Frustrating spins 1 on a 6-site fragment of the face-centred cubic lattice

All 6 sites have spin s = 1. H = Σ J Sᵢ·Sⱼ over 7 bonds:
J = 1 on 1–3, 1–6, 2–3, 2–6, 3–4, 3–5
J = x on 3–6
As x rises from 0, bound the first point x* at which the ground state's total spin changes.

Bounds are rounded outwards (lower ones down, upper ones up), and the intercepts and slopes of the states' lines are rounded up. Percentages come from the printed bounds.

Write H = A + xB. For x ≤ 0, Lieb–Mattis applies to the sublattices {1,2,4,5} and {3,6}, of spins 4×1 = 4 and 2×1 = 2, so S = 2. Let E be the lowest energy with S = 2, and F that of the other 6 sectors. Certified diagonalization (<0.1 s) gives, at x = 0:
S | multiplets | energy ≥ | slope ⟨B⟩ ≤
0 | 15 | −6.001 | 1.001
1 | 36 | −6.871 | 0.935
2 | 40 | −7.818 | 0.902
3 | 29 | −6.096 | 0.532
4 | 15 | −3.391 | 0.137
5 | 5 | 0.763 | 0.601
The one sector left out has energy ≥ 5.999.

Split B into solvable pieces:
  S₃·S₆ ≥ −1×(1 + 1) = −2
So B ≥ −2. By Weyl, F ≥ −6.871 − 2x while E's state at x = 0 gives E ≤ −7.817 + 0.902x, so x* ≥ 0.946/2.902 ≥ 0.325.

E and F are concave, so they lie above their chords and below their states' lines ⟨A⟩ + x⟨B⟩. The spin holds while one of E's lines is under F's chords, and has changed once one of F's lines is under E's chords. A coarse scan first finds the spin changed at x = 3, so start there.
x = 3: E ≥ −7.865 with line −3.869 − 1.331x, and F ≥ −7.944 (S = 3) with line −4.02 − 1.307x.
  −7.817 + 0.902x minus F's chord is −0.946 at 0 and 2.833 at 3, so x* ≥ 3×0.946/3.779 ≥ 0.75.
  −4.02 − 1.307x minus E's chord is 3.798 at 0 and −0.076 at 3, so x* ≤ 3×3.798/3.874 ≤ 2.95.
x = 2: E ≥ −6.837 with line −5.747 − 0.544x, and F ≥ −6.773 (S = 3) with line −4.731 − 1.02x.
  −7.817 + 0.902x minus F's chord is −0.946 at 0 and 0.76 at 2, so x* ≥ 2×0.946/1.706 ≥ 1.10.
  −4.02 − 1.307x minus E's chord is 0.203 at 2 and −0.076 at 3, so x* ≤ 2 + 1×0.203/0.279 ≤ 2.73.
x = 1.5: E ≥ −6.76 with line −7.098 + 0.226x, and F ≥ −6.313 (S = 3) with line −5.113 − 0.799x.
  [0, 1.5] is safe: at worst, where two of E's lines meet at 0.719/0.676, −6.857 < −6.476.
  [1.5, 2] is safe: at worst, at 2, −6.835 < −6.773.
  −5.747 − 0.544x minus F's chord is −0.062 at 2 and 0.565 at 3, so x* ≥ 2 + 1×0.062/0.627 ≥ 2.09.
x = 2.5: E ≥ −7.258 with line −4.575 − 1.072x, and F ≥ −7.323 (S = 3) with line −4.387 − 1.173x.
  −5.747 − 0.544x minus F's chord is −0.062 at 2 and 0.216 at 2.5, so x* ≥ 2 + 0.5×0.062/0.278 ≥ 2.11.
  −4.387 − 1.173x minus E's chord is 0.104 at 2 and −0.0615 at 2.5, so x* ≤ 2 + 0.5×0.104/0.1655 ≤ 2.32.
x = 2.2: E ≥ −6.9727 with line −5.2065 − 0.8027x, and F ≥ −6.9832 (S = 3) with line −4.5933 − 1.0862x.
  −5.2065 − 0.8027x minus F's chord is −0.0389 at 2 and 0.01076 at 2.2, so x* ≥ 2 + 0.2×0.0389/0.04966 ≥ 2.156.
  −4.5933 − 1.0862x minus E's chord is 0.0713 at 2 and −0.01024 at 2.2, so x* ≤ 2 + 0.2×0.0713/0.08154 ≤ 2.175.
x = 2.17: E ≥ −6.9491 with line −5.2817 − 0.7683x, and F ≥ −6.9507 (S = 3) with line −4.6138 − 1.0768x.
  −5.2817 − 0.7683x minus F's chord is −0.0453 at 2 and 0.001789 at 2.17, so x* ≥ 2 + 0.17×0.0453/0.047089 ≥ 2.1635.
  −4.6138 − 1.0768x minus E's chord is 0.0696 at 2 and −0.001356 at 2.17, so x* ≤ 2 + 0.17×0.0696/0.070956 ≤ 2.1668.

So 2.1635 ≤ x* ≤ 2.1668. The width is 0.15% of the lower end, and Weyl's bound reached 15% of that end. To first order in x, S = 3 would cross at (−6.096 + 7.818)/(0.902 − 0.532) ≈ 4.65. Classical spins start to cant near 1.00. Further diagonalization finds a ground state with S = 3 at x = 2.18 and 3; S = 2 at x = 5; S = 1 at x = 10.